The equation of state of the Hubbard model on a chain with triangles, 7-rings and four sites per cell

Spin-½ electrons move on an infinite one-dimensional lattice with sites A, B, C and D in each cell. Each cell's bonds, with the far end's cell offset in brackets, are of four types:
  α: B–C, C–D
  β: B–D
  γ: A–B(1), D–A(1)
  δ: B–D(1)
Coordination numbers are 2 for A and C, and 4 for B and D.

  H = −Σ_bonds t T_ij + Σ_sites U d_i,

with T_ij = Σ_σ (c†_iσ c_jσ + h.c.), n_i = n_i↑ + n_i↓ and d_i = n_i↑ n_i↓. Here t = 1 and U = 10. Let e(n) be the ground-state energy per site at n electrons per site. What do bounds on it prove about the chemical potential, the charge gap at n = 1 and phase separation?

Bounds are rounded outwards (lower ones down, upper ones up), and the lines' intercepts down. Percentages come from the printed numbers.

Lower bounds come from Anderson's argument. In a symmetry-averaged state equivalent terms have equal means, so one cell of H − μ Σ n_i has the same mean as any cluster operator h with the same total coefficient for each type of term. That mean is at least the lowest level of h over all particle numbers, or the sum of these if several clusters share h. The equivalent sites are B ~ D. The coefficients are optimized on the sites A0 B1 C1 D1 (I) and B0 C0 D0 D1 (II), and then on A0 B1 C1 D1 B2 C2 D2 A3, there with T_ij and S_i·S_j allowed on further pairs (S_i the spin at i), in 6 s a point. Sites are named by position, so B1 is site B of cell 1. Upper bounds are from matrix-product states of bond dimension up to 56. The gap between the two is given relative to the energy that the upper bound gains over uncorrelated sites, filled at random so as to minimize just the on-site terms.

At n = 1, with sites numbered from 1 as listed, the coefficients on four sites, at μ = 4.55, round to
  h on I = −1.02 T_23 − 0.22 T_34 − 0.64 T_24 − 2 T_12 + 10 d_1 + 10.14 d_2 − 0.02 d_4 + 6.08 d_3 − 4.55 n_1 − 4.64 n_2 − 0.01 n_4 − 2.79 n_3.
  h on II = −0.64 T_12 − 0.12 T_23 − 0.36 T_13 − T_14 + 7.81 d_1 − 0.01 d_3 + 2.08 d_4 + 3.92 d_2 − 3.66 n_1 − 0.01 n_3 − 0.78 n_4 − 1.76 n_2.
With 0, 1, 2, … electrons the lowest levels are about 0.00, −6.77, −11.23, −13.658, −13.660, −13.660, −10.64, −5.40, 2.22 on I; 0.00, −4.16, −6.17, −7.080, −7.082, −7.085, −5.65, −3.26, 1.38 on II. The proved minima give e ≥ [−13.6597 − 7.0855 + 4.55 × 4]/4 ≥ −0.637. A separate certificate, not shown, has less rounded coefficients, and its own minima over all particle numbers give −0.636.

The table's other lower bounds, including all those on 8 sites, come from separate certificates that are not shown. Unless stated otherwise, what follows uses the better lower bound in each row. Each certificate holds at every density, as a line of slope μ below e(n).
n | lower bound, 4 sites | lower bound, 8 sites | upper bound | uncorrelated sites | gap | the better bound's line
1/8 | −0.405 | −0.405 | −0.371 | 0 | 9.2% | −0.001 − 3.236n
1/4 | −0.779 | −0.737 | −0.634 | 0 | 16% | −0.268 − 1.878n
1/2 | −1.233 | −1.056 | −0.937 | 0 | 13% | −0.938 − 0.237n
3/4 | −1.097 | −0.928 | −0.831 | 0 | 12% | −1.701 + 1.03n
1 | −0.636 | −0.402 | −0.312 | 0 | 29% | −5.314 + 4.912n
5/4 | 1.392 | 1.614 | 1.746 | 2.500 | 18% | −10.315 + 9.543n
3/2 | 3.992 | 4.124 | 4.215 | 5.000 | 12% | −11.434 + 10.372n
13/8 | 5.350 | 5.461 | 5.566 | 6.250 | 15% | −12.723 + 11.19n
7/4 | 6.833 | 6.893 | 6.970 | 7.500 | 15% | −13.978 + 11.926n
Exactly, e(0) = 0 and e(2) = 10.

Since e is convex, its slopes on either side of n lie between those of any chords to a lower and a higher density. The best chords give:
  n = 1/8: μ ≥ (−0.405 − 0)/0.125 ≥ −3.24 and μ ≤ (−0.634 + 0.405)/0.125 ≤ −1.83
  n = 1/4: μ ≥ (−0.737 + 0.371)/0.125 ≥ −2.93 and μ ≤ (−0.937 + 0.737)/0.25 ≤ −0.80
  n = 1/2: μ ≥ (−1.056 + 0.634)/0.25 ≥ −1.69 and μ ≤ (−0.831 + 1.056)/0.25 ≤ 0.90
  n = 3/4: μ ≥ (−0.928 + 0.937)/0.25 ≥ 0.03 and μ ≤ (−0.312 + 0.928)/0.25 ≤ 2.47
  n = 1: μ ≥ (−0.402 + 0.831)/0.25 ≥ 1.71 and μ ≤ (1.746 + 0.402)/0.25 ≤ 8.60
  n = 5/4: μ ≥ (1.614 + 0.312)/0.25 ≥ 7.70 and μ ≤ (4.215 − 1.614)/0.25 ≤ 10.41
  n = 3/2: μ ≥ (4.124 − 1.746)/0.25 ≥ 9.51 and μ ≤ (6.970 − 4.124)/0.25 ≤ 11.39
  n = 13/8: μ ≥ (5.461 − 4.215)/0.125 ≥ 9.96 and μ ≤ (6.970 − 5.461)/0.125 ≤ 12.08
  n = 7/4: μ ≥ (6.893 − 4.215)/0.25 ≥ 10.71 and μ ≤ (10 − 6.893)/0.25 ≤ 12.43
The charge gap at n = 1, the jump of the slope, is at most 8.60 − 1.71 = 6.89. Chords cannot show that it is positive.

If two densities coexist, e is linear between them. That rules out these pairs, and any that enclose them:
  0 and 1/4: mixed with weights 1/2 and 1/2, they have energy at least −0.369, but e(1/8) ≤ −0.371;
  1/8 and 1/2: mixed with weights 2/3 and 1/3, they have energy at least −0.622, but e(1/4) ≤ −0.634;
  1/4 and 3/4: mixed with weights 1/2 and 1/2, they have energy at least −0.833, but e(1/2) ≤ −0.937;
  1/2 and 1: mixed with weights 1/2 and 1/2, they have energy at least −0.729, but e(3/4) ≤ −0.831;
  3/4 and 5/4: mixed with weights 1/2 and 1/2, they have energy at least 0.343, but e(1) ≤ −0.312;
  1 and 3/2: mixed with weights 1/2 and 1/2, they have energy at least 1.861, but e(5/4) ≤ 1.746;
  5/4 and 7/4: mixed with weights 1/2 and 1/2, they have energy at least 4.253, but e(3/2) ≤ 4.215;
  13/8 and 2: mixed with weights 2/3 and 1/3, they have energy at least 6.974, but e(7/4) ≤ 6.970.

At a given μ the density minimizes e − μn. A line a + sn and a trial value Φ of e − μn then require a + (s − μ)n ≤ Φ.
  At μ = 0 the state with n = 1/2 reaches −0.937, so n ≥ (−0.937 + 0.268)/(−1.878) ≥ 0.35 and n ≤ (−0.937 + 1.701)/1.03 ≤ 0.75.
  At μ = 3 the state with n = 1 reaches −3.312, so n ≥ (−3.312 + 1.701)/(1.03 − 3) ≥ 0.81 and n ≤ (−3.312 + 5.314)/(4.912 − 3) ≤ 1.05.
  At μ = 6 the state with n = 1 reaches −6.312, so n ≥ (−6.312 + 1.701)/(1.03 − 6) ≥ 0.92 and n ≤ (−6.312 + 10.315)/(9.543 − 6) ≤ 1.13.
  At μ = 9 the state with n = 5/4 reaches −9.504, so n ≥ (−9.504 + 5.314)/(4.912 − 9) ≥ 1.02 and n ≤ (−9.504 + 11.434)/(10.372 − 9) ≤ 1.41.